Weighted clusters for a compass–Heisenberg-type model on a bond-depleted simple cubic lattice, K = (−1, −1, −1), J = −0.1

Spins 1/2 with Pauli matrices σ = (X, Y, Z) sit on an infinite simple cubic lattice with 1/4 of its bonds removed. Its 3D cell has eight sites (A1, A2, B1 to B6), and B4(1,0,0) is B4 shifted by (1,0,0) cells. Each cell's 18 bonds form three symmetry classes:
class 1, K₁ = −1: x-bonds A1–B1, A1–B2, A1–B3, A2–B4(1,0,0), A2–B5(0,1,0), A2–B6(0,0,1) (making three-arm stars)
class 2, K₂ = −1: y-bonds A1–B1(0,−1,0), A1–B2(0,0,−1), A1–B3(−1,0,0); z-bonds A2–B4, A2–B5, A2–B6 (making three-arm stars)
class 3, K₃ = −1: x-bonds B1–B6, B1–B6(−1,0,0), B2–B4, B2–B4(0,−1,0), B3–B5, B3–B5(0,0,−1) (making chains)
H = Σ K σᵞᵢσᵞⱼ + J Σ σᵢ·σⱼ counts each bond once, with J = −0.1. Here γ is the bond's own axis. Bound the ground-state energy per site, e.

Bounds are rounded outwards (lower ones down, upper ones up). Gaps and percentages come from the printed numbers.

Let k₁, k₂, k₃ be the means of ⟨σᵞσᵞ⟩ over each class and c₁, c₂, c₃ those of ⟨σ·σ⟩ over each class. Then e = −0.75 k₁ − 0.75 k₂ − 0.75 k₃ − 0.075 c₁ − 0.075 c₂ − 0.075 c₃. A symmetry that permutes the bonds' axes permutes X, Y and Z with them, by a rotation that includes time reversal if the permutation is odd. One bond is diagonal in Bell states, with levels 1.3, 0.9, −1.1, −1.1. Term by term, e ≥ −(9/4) × 1.1 = −2.4750.

Any state bounds e from above. These repeat a unit along the given cell vectors, perhaps with commuting or disjoint gates on top, so that interval arithmetic can evaluate them on the infinite lattice.
optimized unit | repeated by | e ≤
eight unentangled spins | (1,0,0) (0,1,0) (0,0,1) | −1.725 + 10⁻⁶
eight spins with 18 commuting gates exp(−iθSᶻSᶻ), one a bond, in local axes | (1,0,0) (0,1,0) (0,0,1) | −1.7807
one 13-site and one 11-site cluster | (1,0,0) (0,1,2) (0,1,−1) | −1.7622
one 16-site cluster joined by four 4-site gates | (1,1,0) (1,0,1) (0,1,1) | −1.7765

For Anderson's cluster bound, spread one cell's total couplings, −6 for k₁, −6 for k₂, −6 for k₃, −0.6 for c₁, −0.6 for c₂ and −0.6 for c₃, over the matching terms in a cluster, to make an operator W. Averaged over its symmetry copies, ⟨W⟩ = 8e in the ground state, so e ≥ λ/8 for its lowest eigenvalue λ. The weights can be tuned, and other terms added with weights that cancel over equivalent places, since neither changes that average. These are four of 34 clusters tried with tuned weights, each the best trade-off of bound and simplicity in its size range, except IV, picked as a weaker contrast:
I, a class-2 bond with four of its eight neighbours: A1, B1(0,−1,0), B2(0,0,−1), B2, B3(−1,0,0), B6(−1,−1,0)
II, a hexagon with two of its 16 neighbours: A1, B1, B6, A2(0,0,−1), B4(0,0,−1), B2(0,0,−1), A1(0,1,0), B2(0,1,−1)
III, a hexagon with five of its 16 neighbours: A1, B1, B6, A2(0,0,−1), B5(0,0,−1), B3, B2(0,0,−1), B4(0,0,−1), A1(1,0,0), B1(1,0,0), A2
IV, A1 with its six neighbours and four further sites: A1, B1(0,−1,0), B2(0,0,−1), B3(−1,0,0), B4(0,−1,−1), B5(−1,0,−1), B6(−1,−1,0), A2(−1,−1,−1), B1, B2, B3

The table has certified lower bounds on e, with the number of free weights in brackets. The gap is from a row's best bound to the best trial state's energy, relative to that energy's magnitude, 1.7807.
cluster | sites | bonds by class | equal weights | tuned weights | added pair terms | added four-site terms | gap | seconds
I | 6 | 1+3+1 | −1.8753 | −1.8310 (4) | −1.8165 (14) | −1.8161 (26) | 2.0% | 0.3
II | 8 | 2+4+3 | −1.8525 | −1.8122 (12) | −1.8097 (36) | not run | 1.6% | 1
III | 11 | 4+5+4 | −1.8357 | −1.7968 (20) | −1.7940 (94) | not run | 0.75% | 55
IV | 11 | 6+3+3 | −1.8664 | −1.8149 (2) | −1.8147 (7) | not run | 1.9% | 2
On III, tuned weights close 71% of the gap from −1.8357 and added pair terms 5.1%. The 8 sites of II beat the 11 of IV by 0.005.

Number the sites of II from 1 to 8. Each row's terms share its weight evenly.
for | terms | equal weight | mean in a ground state of that W | tuned weight
k₁ | 1–2 | −3 | 0.924 | −5.97
k₁ | 3–4 | −3 | 0.976 | −0.03
k₂ | 1–6 | −1.5 | 0.282 | −2.46
k₂ | 2–7 | −1.5 | 0.281 | −1.49
k₂ | 4–5 | −1.5 | 0.212 | −1.5
k₂ | 7–8 | −1.5 | 0.562 | −0.55
k₃ | 2–3 | −2 | 0.958 | −0.09
k₃ | 5–6 | −2 | 0.936 | −3.97
k₃ | 5–8 | −2 | 0.813 | −1.94
c₁ | 1–2 | −0.3 | 0.936 | −0.52
c₁ | 3–4 | −0.3 | 0.978 | −0.08
c₂ | 1–6 | −0.15 | 1.000 | 0.26
c₂ | 2–7 | −0.15 | 0.883 | −0.48
c₂ | 4–5 | −0.15 | 1.000 | 0.08
c₂ | 7–8 | −0.15 | 0.985 | −0.46
c₃ | 2–3 | −0.2 | 0.967 | −0.02
c₃ | 5–6 | −0.2 | 0.940 | −0.37
c₃ | 5–8 | −0.2 | 0.829 | −0.21
Equal weights let k₂ be 0.212 on 4–5 but 0.562 on the equivalent 7–8. Tuning gives these two terms the weights −1.5 and −0.55, and both means become 0.244 in a mixture of the tuned W's lowest states. With these rounded weights, interval Cholesky factorization proves W ≥ −14.4975, so e ≥ −1.8122.

That optimum still tells apart operators that the lattice makes equivalent. Added terms equalize the set below, the best of up to four tried, using three of the 24 further free weights.
added terms | mean beforehand | weight
X₁X₆ | 0.963 | 0.51
X₂X₇ | 0.948 | −0.361
X₄X₅ | 0.964 | 0.201
X₇X₈ | 0.940 | −0.35
The 18 earlier weights are now −5.98, −0.02, −2.485, −1.525, −1.472, −0.518, −0.074, −4.249, −1.677, −0.535, −0.065, −0.285, −0.066, −0.203, −0.046, −0.042, −0.375, −0.183. With this rounding, W ≥ −14.4906, so e ≥ −1.8114, a gain of 0.0008. The table's −1.8097 comes from a separate certificate, with all 36 free weights tuned to seven decimals.

The best lower bound is the table's entry for III with added pair terms, whose certificate isn't printed. So −1.7940 ≤ e ≤ −1.7807, which is 0.0557 to 0.0690 below the unentangled state's −1.725. Diagonalizing 16 sites with periods (1,1,0) (1,0,1) (0,1,1) gives an uncertified −1.7818.
uncertified mean | optimum of cluster III | best trial state | difference × coefficient in e
k₁ | 0.9483 | 0.9554 | −0.0053
k₂ | 0.1894 | 0.1502 | 0.0294
k₃ | 0.9634 | 0.9774 | −0.0105
c₁ | 0.9549 | 0.9554 | −0.00004
c₂ | 0.9875 | 0.9808 | 0.0005
c₃ | 0.9656 | 0.9774 | −0.0009
The last column adds up to 0.0132, which differs from cluster III's gap of 0.0133 owing to rounding.

Retuning cluster III, without added terms, at other values of J gives these bounds, beside some of its uncertified means:
J | e ≥ | c₁ | c₂ | c₃
−0.7 | −3.1239 | 0.99 | 0.99 | 0.99
−0.5 | −2.6791 | 0.98 | 0.99 | 0.98
−0.3 | −2.2360 | 0.98 | 0.99 | 0.98
0.1 | −1.3753 | 0.87 | 0.89 | 0.90
0.3 | −1.0720 | 0.37 | 0.29 | 0.52
0.7 | −1.5169 | −1.34 | −1.44 | −1.27
Used as a trial state at another J, the original ground state has energy e + (0.75 c₁ + 0.75 c₂ + 0.75 c₃)(J + 0.1), which can't be below that row's bound. Since e ≤ −1.7807, J = 0.1 gives 0.75 c₁ + 0.75 c₂ + 0.75 c₃ ≥ (−1.3753 + 1.7807)/0.2 ≥ 2.027 and J = −0.7 gives 0.75 c₁ + 0.75 c₂ + 0.75 c₃ ≤ (−3.1239 + 1.7807)/(−0.6) ≤ 2.239.